A donor near a hard surface in a strong magnetic field

A unit charge sits at the origin, and the electron is kept to −0.25 < z by a hard wall, with no image forces. In effective atomic units the nonrelativistic electron has H = ½(p + A)² − 500 − 1/r, with A = 500(−y, x, 0), so B = 1000, and the lowest Landau level is at 0. In the 3D continuum, enclose E, the lowest level with L_z = 0.

Bounds, including those on constants and percentages, are rounded outwards (lower ones down, upper ones up), as are the least and greatest depths. Gaps and percentages come from the printed numbers.

The Landau level n costs 1000n. Let Vₙ(z) be the attraction's element between levels 0 and n. A unit charge at the origin has V₀ = √500·g, with ζ = √500·|z| and g = √π exp(ζ²) erfc ζ. That peaks at √(500π) ≤ 39.7, where (Vₙ/V₀)² = 1/4, 9/64 and 25/256 for n = 1, 2, 3, and falls as 1/|z| − 0.001/|z|³. On n ≥ 1, a computed matrix norm gives 1/r ≤ 1.61n√B, so the attraction uses at most 1.61/√1000 ≤ 0.051 of those levels' cost. Completing the square on them puts E between the lowest levels of the 1D wells V₀ and
  W = V₀ + Y/0.949,  Y = Σ Vₙχₙ over all n ≥ 1.
Freezing z gives χₙ = Vₙ/(1000n), and Schur's test allows the smoothed χₙ = (1000n + ½p_z²)⁻¹Vₙ, taken on the whole line. The table's Y is summed from unrounded Vₙ.
z | axial attraction | V₀ | V₁ | V₂ | frozen Y | smoothed Y
0 | ∞ | 39.6 | 19.8 | 15 | 0.69 | 0.35
0.01 | 100 | 31.3 | 12.2 | 7.8 | 0.20 | 0.16
0.02 | 50.0 | 25.5 | 7.86 | 4.2 | 0.075 | 0.076
0.04 | 25.0 | 18.2 | 3.61 | 1.4 | 0.014 | 0.019
0.08 | 12.5 | 11.1 | 1.06 | 0.23 | 0.0011 | 0.0018
0.2 | 5.00 | 4.88 | 0.109 | 0.0068 | 1.2e-5 | 1.4e-5
0.8 | 1.25 | 1.25 | 0.00194 | 8.9e-6 | 3.7e-9 | 3.8e-9

The nodes of u″ = −q²u, q² = 2(depth + ε), count the levels below ε. Take ε = −6.38 with the frozen W's greatest depth in each step, and ε = −2.6 with V₀'s least. Start from u(−0.25) = 0, and carry q and u′/u unrounded.
z | greatest | q | final u′/u | least | q | final u′/u
−0.25 to −0.1 | 9.22 | 2.38 | 6.38 | 3.93 | 1.63 | 6.53
−0.1 to −0.06 | 13.9 | 3.88 | 4.59 | 9.18 | 3.63 | 4.75
−0.06 to −0.04 | 18.2 | 4.86 | 3.77 | 13.8 | 4.73 | 3.93
−0.04 to −0.02 | 25.7 | 6.22 | 2.78 | 18.1 | 5.57 | 3.06
−0.02 to −0.005 | 35.5 | 7.63 | 1.83 | 25.4 | 6.75 | 2.27
−0.005 to 0.006 | 40.4 | 8.25 | 1.06 | 34.2 | 7.95 | 1.54
0.006 to 0.018 | 34.7 | 7.53 | 0.371 | 26.5 | 6.91 | 0.945
0.018 to 0.03 | 26.7 | 6.37 | −0.117 | 21.2 | 6.10 | 0.492
0.03 to 0.05 | 21.4 | 5.48 | −0.722 | 15.7 | 5.12 | −0.0332
0.05 to 0.08 | 15.8 | 4.34 | −1.32 | 11 | 4.10 | −0.540
0.08 to 0.11 | 11.2 | 3.10 | −1.68 | 8.46 | 3.42 | −0.908
0.11 to 0.17 | 8.49 | 2.05 | −2.15 | 5.68 | 2.48 | −1.35
0.17 to 0.25 | 5.7 | 1.17i | −2.46 | 3.93 | 1.63 | −1.76
0.25 to 0.4 | 3.95 | 2.20i | −2.73 | 2.48 | 0.490i | −2.34
Beyond 0.4 the depths 2.5 and 0 add a node if u′/u < −2.79 and −2.28. With 0 and 1 nodes, −6.38 ≤ E ≤ −2.6.

With fine steps, and χ₁ to χ_N smoothed and used in the trial f(z)(|0⟩ + Σχₙ|n⟩):
N | lower | upper | gap/binding | seconds
0 | −4.450 | −4.420 | 0.68% | 0.3
1 | −4.446 | −4.435 | 0.25% | 0.3
3 | −4.4438 | −4.4391 | 0.11% | 0.3
10 | −4.4433 | −4.4405 | 0.063% | 0.3
40 | −4.4432 | −4.4409 | 0.052% | 0.3
Relative gaps use the electron's binding energy at the best upper bound, 4.4409. The adiabatic approximation, which keeps V₀ alone, has its level between −4.4213 and −4.4206. So the fine steps account for a gap of at most 0.016%, and that approximation misses between 0.44% and 0.51% of the binding.

The adiabatic state has ⟨V₀⟩ ≈ 10.2, ⟨z⟩ ≈ 0.17 and √⟨z²⟩ ≈ 0.284 (uncertified), and rms distance from the axis √(2/1000) ≈ 0.0447.

Varying L_z:
L_z | lower | upper
0 | −4.4432 | −4.4409
−1 | −2.68917 | −2.68869
−2 | −2.08714 | −2.08684
−3 | −1.77091 | −1.77068
−4 | −1.57204 | −1.57183
−5 | −1.43360 | −1.43342